Bounds from concavity in the extended Hubbard model on the cross-linked ladder at n = 1

Spin-½ electrons move on an infinite one-dimensional lattice with sites A and B in each cell. Each cell's bonds, with the far end's cell offset in brackets, are of three types:
  α (legs): A–A(1), B–B(1), with t = 1, V = 1
  β (rungs): A–B, with t = 2, V = 1
  γ (diagonals): A–B(1), B–A(1), with t = −0.3, V = 0.3
Each site has five bonds.

  H = Σ_bonds [−t T_ij + V q_i q_j] + Σ_sites (U/2) q_i²,

with T_ij = Σ_σ (c†_iσ c_jσ + h.c.) and q_i = n_i − 1. Here U = 3. There is n = 1 electron per site, and e is the ground-state energy per site. Let x = −0.3 be the hopping on the γ bonds. What do energy bounds at other values of x prove about w = ⟨∂H/∂x⟩ per site, in any ground state at x = −0.3?

Bounds on e and w are rounded outwards (lower ones down, upper ones up). Gaps come from the printed numbers.

Here w = −⟨T_ij on γ bonds⟩, averaged over equivalent terms. The ground state at x = −0.3 is a trial state at any other x, so e(x) ≤ e(−0.3) + (x + 0.3)w. A lower bound at a larger x therefore limits w from below, and one at a smaller x from above.

Lower bounds come from Anderson's argument. In a symmetry-averaged state equivalent terms have equal means, so one cell of H − μ Σ q_i has the same mean as any cluster operator h with the same total coefficient for each type of term. That mean is at least the lowest level of h over all particle numbers. All sites are equivalent. The coefficients are optimized on the sites A0 B0 A1 B1, and then on A0 B0 A1 B1 A2 B2 A3 B3, there with T_ij and S_i·S_j allowed on further pairs (S_i the spin at i), in 5 s a point. Sites are named by position, so B1 is site B of cell 1. Upper bounds are from matrix-product states of bond dimension up to 56. The gap between the two is given relative to the energy that the upper bound gains over uncorrelated sites, filled at random so as to minimize just the on-site terms. These have energy 0.

At x = −0.3, with sites numbered from 1 as listed, the coefficients on four sites, at μ = 0, round to
  h = −2(T_13 + T_24)/2 − 2(T_12 + T_34)/2 + 0.6(T_14 + T_23)/2 + 3(q_1² + q_2² + q_3² + q_4²)/4 + 2(q_1 q_3 + q_2 q_4)/2 + (q_1 q_2 + q_3 q_4)/2 + 0.6(q_1 q_4 + q_2 q_3)/2.
With 0, 1, 2, … electrons the lowest levels are about 6.60, 2.35, −1.15, −2.72, −3.555, −3.32, −2.32, 1.75, 6.60. The proved minimum gives e ≥ −3.5553/2 ≥ −1.7777.

At x = −0.6, the coefficients on four sites, at μ = −0.12, round to
  h = −2(T_13 + T_24)/2 − 2(T_12 + T_34)/2 + 1.2(T_14 + T_23)/2 + 3(q_1² + q_2² + q_3² + q_4²)/4 + 2(q_1 q_3 + q_2 q_4)/2 + (q_1 q_2 + q_3 q_4)/2 + 0.6(q_1 q_4 + q_2 q_3)/2 + 0.24(q_1 + q_2 + q_3 + q_4)/4.
The levels are about 6.36, 2.47, −0.71, −2.49, −3.557, −3.556, −2.79, 1.63, 6.84. The proved minimum gives e ≥ −3.5570/2 = −1.7785.

The table's other lower bounds, including all those on 8 sites, come from separate certificates that are not shown. Unless stated otherwise, what follows uses the better lower bound in each row.
x | lower bound, 4 sites | lower bound, 8 sites | upper bound | gap
−1.2 | −1.9620 | −1.6844 | – | –
−0.9 | −1.7827 | −1.5977 | – | –
−0.6 | −1.7785 | −1.5902 | −1.5865 | 0.23%
−0.45 | −1.7780 | −1.5884 | – | –
−0.3 | −1.7777 | −1.5874 | −1.5834 | 0.25%
−0.225 | −1.7776 | −1.5870 | – | –
−0.15 | −1.7775 | −1.5868 | −1.5827 | 0.26%
−0.075 | −1.7775 | −1.5866 | – | –
0 | −1.7775 | −1.5866 | – | –

The chords from x = −0.3 are:
  to −1.2: w ≤ (−1.5834 + 1.6844)/0.9 ≤ 0.113
  to −0.9: w ≤ (−1.5834 + 1.5977)/0.6 ≤ 0.024
  to −0.6: w ≤ (−1.5834 + 1.5902)/0.3 ≤ 0.023
  to −0.45: w ≤ (−1.5834 + 1.5884)/0.15 ≤ 0.034
  to −0.225: w ≥ (−1.5870 + 1.5834)/0.075 ≥ −0.048
  to −0.15: w ≥ (−1.5868 + 1.5834)/0.15 ≥ −0.023
  to −0.075: w ≥ (−1.5866 + 1.5834)/0.225 ≥ −0.015
  to 0: w ≥ (−1.5866 + 1.5834)/0.3 ≥ −0.011
So −0.011 ≤ w ≤ 0.023, from x = 0 and −0.6. The trial state has 0.006 (uncertified). With four sites the range is −0.647 to 0.333. The short chord to −0.225 is not the best, and over so small a step the gap 0.004 amounts to 0.053 in w.

At x = −0.6 the best chords go to 0 and −0.9: w ≥ (−1.5866 + 1.5865)/0.6 ≥ −0.001 and w ≤ (−1.5865 + 1.5977)/0.3 ≤ 0.038, against 0.015 in the trial state.
At x = −0.15 the best chords go to 0 and −0.6: w ≥ (−1.5866 + 1.5827)/0.15 ≥ −0.026 and w ≤ (−1.5827 + 1.5902)/0.45 ≤ 0.017, against 0.003 in the trial state.
These two ranges overlap, so they do not prove that w changes at all. Concavity also fills in the table: e(−0.2625) is at least the average of −1.5874 and −1.5870, so at least −1.5872, and at most −1.5834 + 0.0375 × (0.023) ≤ −1.5825.